A one-dimensional cluster A₃BC with contact forces

The real line holds three bosons A of mass 2, one particle B of mass 3 and a fixed centre C. H = Σpᵢ²/2mᵢ + Σgᵢⱼδ(xᵢ − xⱼ) over ten pairs (ħ = 1), where g(AA) = −1, g(AB) = −2, g(AC) = −3 and g(BC) = 1. Is A₃BC stable, and where is the bottom E of its spectrum?

Decimal bounds, including those on the margin of stability, are rounded outwards (lower ones down, upper ones up). Percentages come from the printed bounds.

A pair of reduced mass μ has the cusp exp(−κ|x|), with κ = −μg: κ(AA) = 1 × 1 = 1, κ(AB) = 2 × 6/5 = 12/5, κ(AC) = 3 × 2 = 6 and κ(BC) = −1 × 3 = −3. So A₂ is bound at −½ × 1 × 1 = −1/2, AB is bound at −½ × 12/5 × 2 = −12/5 and AC is bound at −½ × 6 × 3 = −9.

Share each particle's kinetic energy equally among its attractive pairs (four for A, three for B), which then have reduced masses μ(AA) = 4, μ(AB) = 72/17 and μ(AC) = 8. Dropping the BC repulsion leaves E ≥ −Σμg²/2 = −2370/17 ≥ −139.4118.

Barta: E is at least the least Hψ/ψ of any positive ψ. The product ψ of the ten cusps cancels every δ, and decays in each gap at the rate a = Σκ of the pairs spanning it. With vᵢ = −∂ᵢ ln ψ/mᵢ, the ten orderings up to reflection have
ordering | a | v | Hψ/ψ = −Σ½mv² | probability, rounded to sum to 1
AAABC | 52/5, 94/5, 126/5, 15 | −26/5, −21/5, −16/5, 17/5, 0 | −3613/50 | 0.0190
AAACB | 52/5, 94/5, 126/5, 21/5 | −26/5, −21/5, −16/5, 0, 7/5 | −2893/50 | 0.0678
AABAC | 52/5, 94/5, 67/5, 15 | −26/5, −21/5, 9/5, −4/5, 0 | −2509/50 | 0.0357
AABCA | 52/5, 94/5, 67/5, 52/5 | −26/5, −21/5, 9/5, 0, 26/5 | −3829/50 | 0.0515
AACAB | 52/5, 94/5, 49/5, 21/5 | −26/5, −21/5, 0, 14/5, 7/5 | −2773/50 | 0.1743
AACBA | 52/5, 94/5, 49/5, 52/5 | −26/5, −21/5, 0, −1/5, 26/5 | −3589/50 | 0.0704
ABAAC | 52/5, 49/5, 67/5, 15 | −26/5, 1/5, −9/5, −4/5, 0 | −1549/50 | 0.0685
ABACA | 52/5, 49/5, 67/5, 52/5 | −26/5, 1/5, −9/5, 0, 26/5 | −2869/50 | 0.0988
ACAAB | 52/5, 67/5, 49/5, 21/5 | −26/5, 0, 9/5, 14/5, 7/5 | −2053/50 | 0.2445
BAAAC | 21/5, 49/5, 67/5, 15 | −7/5, −14/5, −9/5, −4/5, 0 | −733/50 | 0.1695
The least value, in AABCA, proves E ≥ −3829/50 = −76.5800. The probabilities go as 1/Πa, and averaging with their unrounded values gives E ≤ −46.0630.

The v need not be a gradient. Squaring ∂ᵢ + mᵢvᵢ proves E ≥ −max Σ½mv² whenever the separation speeds of two neighbours, before and after their exchange, add up to at least −2g: 2 for AA, 4 for AB, 6 for AC and −2 for BC. The centre C keeps v = 0. The optimum rounds to this, with v reversed and negated in mirror images.
ordering | v | Σ½mv²
AAABC | −4.36, −3.36, −2.36, 3.37, 0 | 52.90415
AAACB | −5, −4, −3, 0, 1.37 | 52.81535
AABAC | −5.43, −4.43, −0.17, −1.9, 0 | 52.76315
AABCA | −4.42, −3.42, 1.79, 0, 4.1 | 52.84895
AACAB | −4.63, −3.63, 0, 3, 2.48 | 52.8394
AACBA | −4.6, −3.6, 0, −0.21, 4.31 | 52.76225
ABAAC | −5.86, −2.41, −2.67, −1.67, 0 | 52.96955
ABACA | −5.12, −1.19, −2.4, 0, 4.33 | 52.84745
ACAAB | −4.24, 0, 2.37, 3.37, 3.44 | 52.7018
BAAAC | −4.31, −3.76, −2.76, −1.76, 0 | 52.71695
In AACAB, for instance, AA has 2 × 1 = 2, AC has 3.63 + 2.37 = 6 with ACAAB, CA has 3 + 3 = 6 with AAACB and AB has −0.52 + 4.52 = 4 with AACBA. Hence E ≥ −52.96955.

For an upper bound, let the rate in a gap depend freely on the two groups that it separates: a = 9.6 for A–A₂BC, 7.3 for B–A₃C, 20.2 for C–A₃B, 17.6 for A₂–ABC, 12.7 for AB–A₂C, 17 for AC–A₂B and 24.4 for BC–A₃.
ordering | probability | v | Σ½mv² | contacts Σga
AAABC | 0.0314 | −4.8, −4, −3.4, 1.4, 0 | 53.54 | −9.6 − 17.6 − 48.8 + 20.2 = −55.8
AAACB | 0.0868 | −4.8, −4, −3.4, 0, 73/30 | 59.48 | −9.6 − 17.6 − 73.2 + 7.3 = −93.1
AABAC | 0.0450 | −4.8, −4, 0.2, −1.6, 0 | 41.66 | −9.6 − 35.2 − 34 − 60.6 = −139.4
AABCA | 0.0947 | −4.8, −4, 0.2, 0, 4.8 | 62.14 | −9.6 − 35.2 + 17 − 28.8 = −56.6
AACAB | 0.1668 | −4.8, −4, 0, 2.7, 73/30 | 55.21 | −9.6 − 52.8 − 38.1 − 14.6 = −115.1
AACBA | 0.1268 | −4.8, −4, 0, 31/30, 4.8 | 63.68 | −9.6 − 52.8 + 12.7 − 19.2 = −68.9
ABAAC | 0.0624 | −4.8, −31/30, −2.15, −1.6, 0 | 31.82 | −19.2 − 25.4 − 17 − 60.6 = −122.2
ABACA | 0.1313 | −4.8, −31/30, −2.15, 0, 4.8 | 52.30 | −19.2 − 25.4 − 51 − 28.8 = −124.4
ACAAB | 0.1727 | −4.8, 0, 2.15, 2.7, 73/30 | 43.83 | −28.8 − 51 − 12.7 − 14.6 = −107.1
BAAAC | 0.0821 | −73/30, −2.7, −2.15, −1.6, 0 | 23.35 | −14.6 − 12.7 − 17 − 60.6 = −104.9
The unrounded entries give E ≤ −50.2374, and sums of 3, 8 and 24 such functions, with identical particles told apart and then symmetrized, give −50.8773, −51.1491 and −51.2887 (3.9 s).

Against E ≤ −51.2887, relative gaps are 172% for shared kinetic energy, 49% for Barta and 3.0% for the unrounded v, whose bound is −52.8088 (30 ms). Dropping the BC repulsion lowers that to −57.091. Uncertified, the optimum's multipliers (and the trial state) give probability 0.181 (0.183) to AACAB, 0.136 (0.161) to ACAAB and 0.156 (0.136) to AACBA, the trial state's three likeliest orderings, while ⟨δ⟩ is 4.56 (4.45) for AA, 4.55 (4.33) for AB, 7.55 (7.46) for AC and 3.33 (4.14) for BC.

The same bound on the fragments gives thresholds of at least −37.6294 for B + A₃C, at least −29.4550 for A + A₂BC, at least −23.7758 for AB + A₂C, at least −15.6442 for AC + A₂B, at least −13.2261 for C + A₃B, at least −12.7200 for A₂ + ABC and −2 for BC + A₃. So A₃BC is stable, by at least 13.6593, or about 27% of |E|.